An infinite buckled honeycomb sheet of SnSi, with a cell of 7.8 bohr and model ions

The sheet has two axes of 7.8 bohr at 120°, and each cell holds Sn at (1/3, 2/3, 0.75) and Si at (2/3, 1/3, −0.75), given as two fractions of those axes and a height z in bohr. The atoms are clamped model ions, with Z = 4, r_c = 1.1 for Sn, and Z = 4, r_c = 1 for Si. They repel as point charges, and attract an electron by −Z[erf(2r/r_c + 2) + erf(2r/r_c − 2)]/2r. Electrons, N = 8 per cell, move in all of three-dimensional space with kinetic energy p²/2 and repulsion 1/r (atomic units). Bound the ground-state energy per cell, e, in the limit of large periodic supercells. Then do the same for a second geometry (checkerboard sheet), with N = 8. That sheet has two perpendicular axes of 6.9 bohr, and each cell holds Sn at (0, 0, 0) and Si at (1/2, 1/2, 0), given as two fractions of those axes and a height z in bohr.

Bounds are rounded outwards (lower ones down, upper ones up). Gaps, percentages and bounds on energy differences come from the printed numbers.

From below. Replace the repulsion by erf(r/s)/r with s = 1.9, which is smaller and has a positive Fourier transform. Its energy then lies above its tangent at any reference charge (Onsager). Neutralize each ion by Gaussian clouds ∝ exp(−r²/w²), with the charges Sn 4 (w = 2.2); Si 4 (w = 2). The electrons become independent, and a cloud of charge q adds q erf(r/√(w² + s²))/r to its ion's potential, which makes it short-ranged:

r | 0.6 | 1 | 2 | 4 | 5
Sn | 0.87 | −0.10 | −0.64 | −0.052 | −0.012
Si | 0.75 | −0.43 | −0.61 | −0.040 | −0.0083

The constants per cell are −N/(s√π) = −2.376 for the electrons' self-energy, −5.125 for the clouds', and 0.601 from the leftover repulsions Σqq′ erfc(d/√(w² + w′² + s²))/d between sites at distance d. They come from these pairs, at unrounded d:

pair | d | number per cell | energy
Sn–Si | 4.747 | 3 | 0.578
Sn–Sn | 7.800 | 3 | 0.015
Si–Si | 7.800 | 3 | 0.007
Sn–Si | 9.131 | 3 | 0.001
others | – | – | 1×10⁻⁵

Neumann walls can only lower the levels, so cut space at a centred slab of thickness 13. Outside it the potential exceeds −0.0038, so nothing there lies below the Fermi level, −0.0738. Each screened ion's potential is negative from the walls on, so adding its mirror images lowers the potential inside and makes it periodic. Those bands are certified with 1316 cosine and plane waves, where a Schur complement for the others costs 0.0014, and on 100 k-points, where concavity in k costs 0.012. With both allowances they sum to at least −1.959, and the occupied ones, with all but the farthest waves' part of that complement, are:

band | near k = 0 | sampled range | electrons | energy
1 | −0.465 | −0.465 to −0.386 | 2 | −0.843
2 | −0.177 | −0.331 to −0.177 | 2 | −0.556
3 | −0.106 | −0.209 to −0.106 | 2 | −0.328
4 | −0.106 | −0.135 to −0.074 | 2 | −0.220
The energies total −1.947. Concavity, the farthest waves and rounding take off another 0.012.

From above. Take Bloch orbitals that vanish on the walls (1225 waves, periodic parts frozen around each of 36 k-points). Confining the electric field to the slab can only raise its energy (Thomson), which bounds the electrostatics by an Ewald sum over mirror images, whose cores only repel. The freezing damps exchange at separation r by no more than a factor 1 − (r/22)², and what lies beyond is negative and dropped.

trial state | kinetic | ions and Hartree ≤ | exchange ≤ | e ≤ | time
unpolarized | 2.440 | −7.626 | −1.839 | −7.02 | 7 s

The lower bound depends on the clouds as follows, each with its own s. The sums list the three constants in the order above, and gaps are relative to the trial state's exchange energy.

clouds | s | constants + bands | e ≥ | gap to −7.02, over 1.839 | time
points (w = 0) | 2.7 | −1.672 − 6.687 + 0.131 − 1.509 | −9.74 | 148% | 5 s
Sn 4 (w = 2.2); Si 4 (w = 2) | 1.9 | −2.376 − 5.125 + 0.601 − 1.959 | −8.86 | 100% | 4 s

At fixed clouds, s trades two losses, measured here in the best trial state: the dropped repulsion erfc(r/s)/r, mirror images included, and the energy of the density's fluctuations about its mean.

s | dropped repulsion | fluctuations | constants + bands | e ≥
0.85 | 0.148 | 3.60 | −5.310 − 5.855 + 0.308 − 0.393 | −11.25
1.3 | 0.355 | 1.90 | −3.472 − 5.577 + 0.400 − 0.782 | −9.44
1.9 | 0.776 | 0.995 | −2.376 − 5.125 + 0.601 − 1.959 | −8.86
2.4 | 1.24 | 0.647 | −1.881 − 4.731 + 0.851 − 3.265 | −9.03
2.8 | 1.69 | 0.482 | −1.612 − 4.425 + 1.108 − 4.437 | −9.37

The walls can also be moved in. The spreads are the electrons' uncertified rms z.

slab | potential outside ≥ | e ≥ (Neumann) | spread | e ≤ (Dirichlet) | spread
8 | −0.16 | −9.04 | some at the floor | −6.81 | 1.48
11 | −0.019 | −8.88 | 1.70 | −7.00 | 1.65
13 | −0.0038 | −8.86 | 1.68 | −7.02 | 1.70

So −8.86 ≤ e ≤ −7.02, a gap of 0.230 per electron. Per cell it is 100% of the trial exchange energy and 26% of the upper bound's size. Narrowing the slab to 8 costs 0.18 below and 0.21 above, and there the proved floor outside, which is not sharp, limits the Fermi level. At s = 1.9 the two losses make up 42.2% and 54.1% of the gap, and the band sum's allowances 0.7%, which leaves 3.0% for the rest.

The second sheet. With s = 1.9 and the clouds Sn 4 (w = 2.2); Si 4 (w = 2), the pair terms include 0.663 from 4 Sn–Si at 4.879, 0.034 from 2 Sn–Sn at 6.900 and 0.019 from 2 Si–Si at 6.900. In a slab of 12, the floor outside is −0.0038 and the bands fill to −0.0820:

band | parity | near k = 0 | sampled range | electrons | energy
1 | even in z | −0.504 | −0.504 to −0.362 | 2 | −0.886
2 | even in z | −0.159 | −0.373 to −0.159 | 2 | −0.602
3 | even in z | −0.143 | −0.274 to −0.070 | 1.84 | −0.325
4 | even in z | −0.072 | −0.246 to 0.018 | 0.8 | −0.116
5 | odd in z | −0.168 | −0.168 to −0.023 | 1.36 | −0.172
The energies total −2.101. Concavity, the farthest waves and rounding take off another 0.018.

trial state | kinetic | ions and Hartree ≤ | exchange ≤ | e ≤ | time
unpolarized | 2.468 | −7.621 | −1.820 | −6.97 | 11 s

clouds | s | constants + bands | e ≥ | gap to −6.97, over 1.820 | time
points (w = 0) | 2.6 | −1.736 − 6.944 + 0.106 − 1.260 | −9.84 | 158% | 0.9 s
Sn 4 (w = 2.2); Si 4 (w = 2) | 1.9 | −2.376 − 5.125 + 0.717 − 2.119 | −8.91 | 107% | 0.9 s
Sn 2.2 (w = 2.3) + 1.8 (w = 2.2); Si 2.3 (w = 2) + 1.7 (w = 2.1) | 1.9 | −2.376 − 5.043 + 0.778 − 2.262 | −8.91 | 107% | 0.8 s

s | dropped repulsion | fluctuations | constants + bands | e ≥
0.85 | 0.152 | 3.62 | −5.310 − 5.855 + 0.353 − 0.424 | −11.24
1.3 | 0.371 | 1.92 | −3.472 − 5.577 + 0.465 − 0.855 | −9.44
1.9 | 0.832 | 1.02 | −2.376 − 5.125 + 0.717 − 2.119 | −8.91
2.4 | 1.36 | 0.668 | −1.881 − 4.731 + 1.033 − 3.566 | −9.15
2.8 | 1.87 | 0.503 | −1.612 − 4.425 + 1.360 − 4.884 | −9.57

slab | potential outside ≥ | e ≥ (Neumann) | spread | e ≤ (Dirichlet) | spread
7 | −0.19 | −9.17 | some at the floor | −6.69 | 1.27
10 | −0.021 | −8.92 | 1.53 | −6.94 | 1.51
12 | −0.0038 | −8.91 | 1.49 | −6.97 | 1.57

So −8.91 ≤ e ≤ −6.97, a gap of 0.243 per electron. Per formula unit, the second energy minus the first lies between −1.89 and 1.89, though the upper bounds alone differ by 0.05.